Three to six bosons with gravity and a Gaussian force in two dimensions: energy bounds

N bosons move in the two-dimensional continuum at zero total momentum, with H = Σpᵢ²/2m + Σv(rᵢⱼ) and
v(r) = −1/r − exp(−(r/0.5)²).
Units are ħ = m = 1. Bound the ground-state energy E for N = 3 to 6, and decide which clusters are stable.

Bounds and ranges are rounded outwards (lower ends down, upper ends up), with pair levels rounded down, and ⟨h⟩ and its terms up. Percentages come from the printed numbers, and those after ≤ are rounded up.

Pair bounds. E is at least the number of pairs times the lowest level of h = −a∇² + v. Dropping each pair's overall motion gives a = 1/(N − 1); the Hall–Post identity Σ(pᵢ − pⱼ)² = NΣpᵢ² − (Σpᵢ)² drops nothing and gives a = 2/N. From above, exp(−Σrᵢⱼ²/2Ns) gives each pair ⟨h⟩ = a/2s − √(π/2)/√s − 1/(1 + 8s). Percentages are gaps to the best upper bound, relative to its size.

N = 3. With a = 0.5, E ≥ 3 × (−2.509) = −7.527 (41%); with a ≈ 0.6667, E ≥ 3 × (−1.893) = −5.679 (6.3%, 0.02 s). At s = 0.207, E ≤ 3 × (1.611 − 3.131) = −4.560; a function of Σrᵢⱼ² reaches −5.117.

N = 4. With a ≈ 0.3333, E ≥ 6 × (−3.67) = −22.02 (60%); with a = 0.5, E ≥ 6 × (−2.51) = −15.06 (9.3%, 0.02 s). At s = 0.123, E ≤ 6 × (2.033 − 4.077) = −12.264; a function of Σrᵢⱼ² reaches −13.177.

N = 5. With a = 0.25, E ≥ 10 × (−4.77) = −47.70 (71%); with a = 0.4, E ≥ 10 × (−3.10) = −31.00 (11%, 0.02 s). At s = 0.0827, E ≤ 10 × (2.419 − 4.960) = −25.410; a function of Σrᵢⱼ² reaches −26.751.

N = 6. With a = 0.2, E ≥ 15 × (−5.83) = −87.45 (78%); with a ≈ 0.3333, E ≥ 15 × (−3.67) = −55.05 (12%, 0.01 s). At s = 0.06, E ≤ 15 × (2.778 − 5.792) = −45.210; a function of Σrᵢⱼ² reaches −47.071.

Upper bounds from sums of K Gaussians exp(−Σcᵢⱼrᵢⱼ²), symmetrized as needed:
system | K | E ≤ | gap to the best lower bound | time
N = 3 | 1 | −4.562 | 21% | 0.02 s
N = 3 | 4 | −5.314 | 6.8% | 0.1 s
N = 3 | 12 | −5.340 | 6.3% | 0.5 s
N = 3 | 32 | −5.340 | 6.3% | 2.2 s
N = 4 | 1 | −12.27 | 20% | 0.01 s
N = 4 | 4 | −13.75 | 9.5% | 0.3 s
N = 4 | 10 | −13.78 | 9.3% | 1.3 s
N = 4 | 24 | −13.78 | 9.3% | 8.0 s
N = 5 | 1 | −25.41 | 20% | 0.02 s
N = 5 | 2 | −27.72 | 12% | 0.6 s
N = 5 | 6 | −27.93 | 11% | 5.0 s
N = 5 | 14 | −27.94 | 11% | 32 s
N = 6 | 1 | −45.21 | 20% | 0.1 s
N = 6 | 2 | −48.80 | 13% | 8.2 s
N = 6 | 4 | −49.03 | 12% | 28 s
N = 6 | 7 | −49.08 | 12% | 103 s
Temple's inequality is not used, as it needs ⟨H²⟩, which for this potential and these states diverges.

Uncertified moments, in h's lowest level / in the last trial state:
N | ⟨T⟩ | rms r | R: probability of r < R
3 | 5.663 / 5.403 | 0.7132 / 0.6902 | 0.16: 0.101 / 0.088; 0.49: 0.498 / 0.485; 1.4: 0.953 / 0.964
4 | 14.44 / 13.41 | 0.5437 / 0.5202 | 0.12: 0.097 / 0.079; 0.38: 0.504 / 0.482; 1: 0.940 / 0.958
5 | 28.95 / 26.30 | 0.4427 / 0.4220 | 0.099: 0.099 / 0.076; 0.31: 0.503 / 0.476; 0.85: 0.950 / 0.969
6 | 50.55 / 45.10 | 0.3749 / 0.3568 | 0.084: 0.100 / 0.074; 0.26: 0.497 / 0.464; 0.72: 0.950 / 0.970
Dividing ⟨h⟩'s excess by h's even-parity gap bounds the chance that a pair is outside that level: (−1.7800 + 1.893)/1.715 ≤ 6.6% for N = 3, (−2.296 + 2.51)/2.27 ≤ 9.5% for N = 4, (−2.794 + 3.10)/2.80 ≤ 11% for N = 5 and (−3.272 + 3.67)/3.31 ≤ 13% for N = 6.

Results. Two particles have energy in [−1.2497, −1.2496]. For N = 3, −5.679 ≤ E ≤ −5.340: it is 4.09 to 4.43 below its lowest break-up threshold. For N = 4, −15.06 ≤ E ≤ −13.78: it is 8.1 to 9.8 below its lowest break-up threshold. For N = 5, −31.00 ≤ E ≤ −27.94: it is 12.8 to 17.3 below its lowest break-up threshold. For N = 6, −55.05 ≤ E ≤ −49.08: it is 18.0 to 27.2 below its lowest break-up threshold.